Is there a complete gap above band 1 of a hexagonal lattice with plane group p6mm?

An atom in the infinite continuum has H = −∇² + V with

V = −[cos x + cos y + cos(x − y)] + 0.4 [cos(2x − y) + cos(x − 2y) + cos(x + y)] + 0.6 [cos 2x + cos 2y + cos(2x − 2y)].

The coordinates are the phases bᵢ·r of the cell's reciprocal basis, so ∇² = ∂x² + ∂x∂y + ∂y², with energies in units of ħ²b₁²/2m. Reciprocal vectors G = (h, j) have integer entries, and |G|² = h² + hj + j². Bound Δ = min E₂(k) − max E₁(k), over the whole Brillouin zone of the primitive cell.

Bounds are rounded outwards (lower ones down, upper ones up), and squared distances are rounded up. Percentages and bounds on Δ come from the printed numbers, unless marked “before rounding” or “by slope”.

Term by term V ≥ −(1×3 + 0.4×3 + 0.6×3) = −6, and subdividing the cell proves V ≥ v = −2.2. Treated as separate oscillators (uncertified), the wells give no gap above band 1, to the digits shown.

well at (in units of π) | per primitive cell | V | curvatures κ | quanta √(2κ) | lowest level
(0.26, 0.53) | 6 | −2.19 | 0.589, 4.14 | 1.09, 2.88 | −0.21

Symmetry and time reversal leave 1/12 of the zone, a triangle with corners Γ = (0, 0), M = (1/2, 0) and K = (1/3, 1/3), where |k|² ≤ 1/3. Plane waves up to a cutoff give upper bounds. On the rest H(k) ≥ d(G) = (|G| − |k|max)² − 2.2. If every d exceeds −0.2, subtracting Σ V|G⟩⟨G|V/(d + 0.2) over them (Schur) gives a lower matrix, whose levels below −0.2 are lower bounds at every k. Where a coarse search puts the edges, the two matrices give:

G² up to | waves | least d | E₁ at K | E₂ at M
3 | 13 | (√4 − 0.577)² − 2.2 ≈ −0.18 | [−62.781, −0.916] | [−32.885, −0.193]
4 | 19 | (√7 − 0.577)² − 2.2 ≈ 2.1 | [−1.085, −0.949] | [−0.422, −0.351]
13 | 55 | (√16 − 0.577)² − 2.2 ≈ 9.5 | [−1.00425, −1.00381] | [−0.3784, −0.3772]
27 | 97 | (√28 − 0.577)² − 2.2 ≈ 20.0 | [−1.004130, −1.004125] | [−0.378043, −0.378024]

With 97 waves, the symmetry points and corners show that Δ ≤ −0.378 + 1.005 = 0.627:

k | levels for V = 0 | E₁ | E₂
Γ | 0, 1 (×6) | [−1.025, −1.024] | [−0.319, −0.318]
M | 1/4 (×2) | [−1.007, −1.006] | [−0.379, −0.378]
K | 1/3 (×3) | [−1.005, −1.004] | [−0.361, −0.360]

In between, use that H(k) − |k|² is affine in k. Cut the domain into six cells and freeze the lowest state of each centre. Its energy is at least E₁ and convex in k, so the corners prove E₁ ≤ −0.974, as the worst cell keeps the better bound that the same test gave on a larger cell, from which it was cut:

corners | top Ritz value there | bound kept from a larger cell
Γ, (1/4, 0), (1/6, 1/6) | −0.998, −1.007, −0.998 | –
(1/6, 1/6), (1/3, 1/12), K | −0.996, −0.999, −0.970 | −0.974 on (1/6, 1/6), M, K
(1/4, 0), (1/3, 1/12), (1/6, 1/6) | −1.009, −1.001, −1.007 | –
(1/4, 0), M, (1/3, 1/12) | −0.998, −0.987, −1.006 | –
(1/3, 1/12), (5/12, 1/6), K | −0.991, −1.002, −0.987 | –
(1/3, 1/12), M, (5/12, 1/6) | −1.000, −0.999, −0.998 | –

For E₂, cut the domain afresh, and in each cell add to the lower matrix a large multiple of the projector on the centre's lowest state. That has rank one, so the least eigenvalue μ is still at most E₂. For any point c, μ − |k − c|² is concave in k, so its least value at the corners bounds the whole cell. With rounded entries this gives E₂ ≥ −0.404:

corners | μ there | c | squared distance to c | least difference
Γ, (1/4, 0), (1/6, 1/6) | −0.342, −0.355, −0.366 | (0.11, 0.11) | 0.037, 0.017, 0.010 | −0.379
(1/6, 1/6), (1/3, 1/12), K | −0.368, −0.370, −0.391 | (0.27, 0.27) | 0.033, 0.028, 0.013 | −0.404
(1/4, 0), (1/3, 1/12), (1/6, 1/6) | −0.351, −0.376, −0.354 | (1/3, 1/12) | 0.021, 0, 0.021 | −0.376
(1/4, 0), M, (1/3, 1/12) | −0.365, −0.395, −0.369 | (0.44, 0) | 0.037, 0.004, 0.010 | −0.402
(1/3, 1/12), (5/12, 1/6), K | −0.380, −0.376, −0.377 | (0.33, 0.2) | 0.014, 0.006, 0.019 | −0.396
(1/3, 1/12), M, (5/12, 1/6) | −0.377, −0.381, −0.376 | (0.43, 0.06) | 0.008, 0.005, 0.011 | −0.387

Conversely, E₁ ≥ −1.004130 at K and E₂ ≤ −0.378024 at M, so Δ ≤ 0.626106. The slack is the distance to that, as a share of its size. Now bisect the worst cell repeatedly, each half keeping its parent's bound if that is better. Here the corner values and distances aren't rounded. For comparison, the last column uses only that √(E + 2.2) has slope at most 1 in k, with at least as many cells.

cells | max E₁ ≤ | min E₂ ≥ | Δ ≥ | slack | time | Δ ≥, by slope
1 + 1 | −0.907 | −0.500 | 0.407 | 35% | 8 ms | −1.050
6 + 6 | −0.974 | −0.402 | 0.572 | 8.6% | 64 ms | −0.180
24 + 24 | −1.0013 | −0.3786 | 0.6227 | 0.54% | 0.2 s | 0.248
100 + 100 | −1.004085 | −0.378043 | 0.626042 | 0.010% | 0.97 s | 0.447

So 0.626042 ≤ Δ ≤ 0.626106, and the gap is complete. Before rounding, the cutoff's uncertainty in the two levels behind the upper bound makes up 35% of this interval. Discarding the cells whose bounds rule them out puts the maximum within 0.055 of K and the minimum within 0.019 of M, up to symmetry, so the gap is indirect.

The same proof at other depths gives:

V scaled by | max E₁ | min E₂ | Δ
0.25 | [0.046, 0.047] | [0.300, 0.301] | [0.253, 0.255]
0.5 | [−0.284, −0.282] | [0.186, 0.187] | [0.468, 0.471]
0.75 | [−0.636, −0.634] | [−0.058, −0.057] | [0.576, 0.579]
1 | [−1.004130, −1.004085] | [−0.378043, −0.378024] | [0.626042, 0.626106]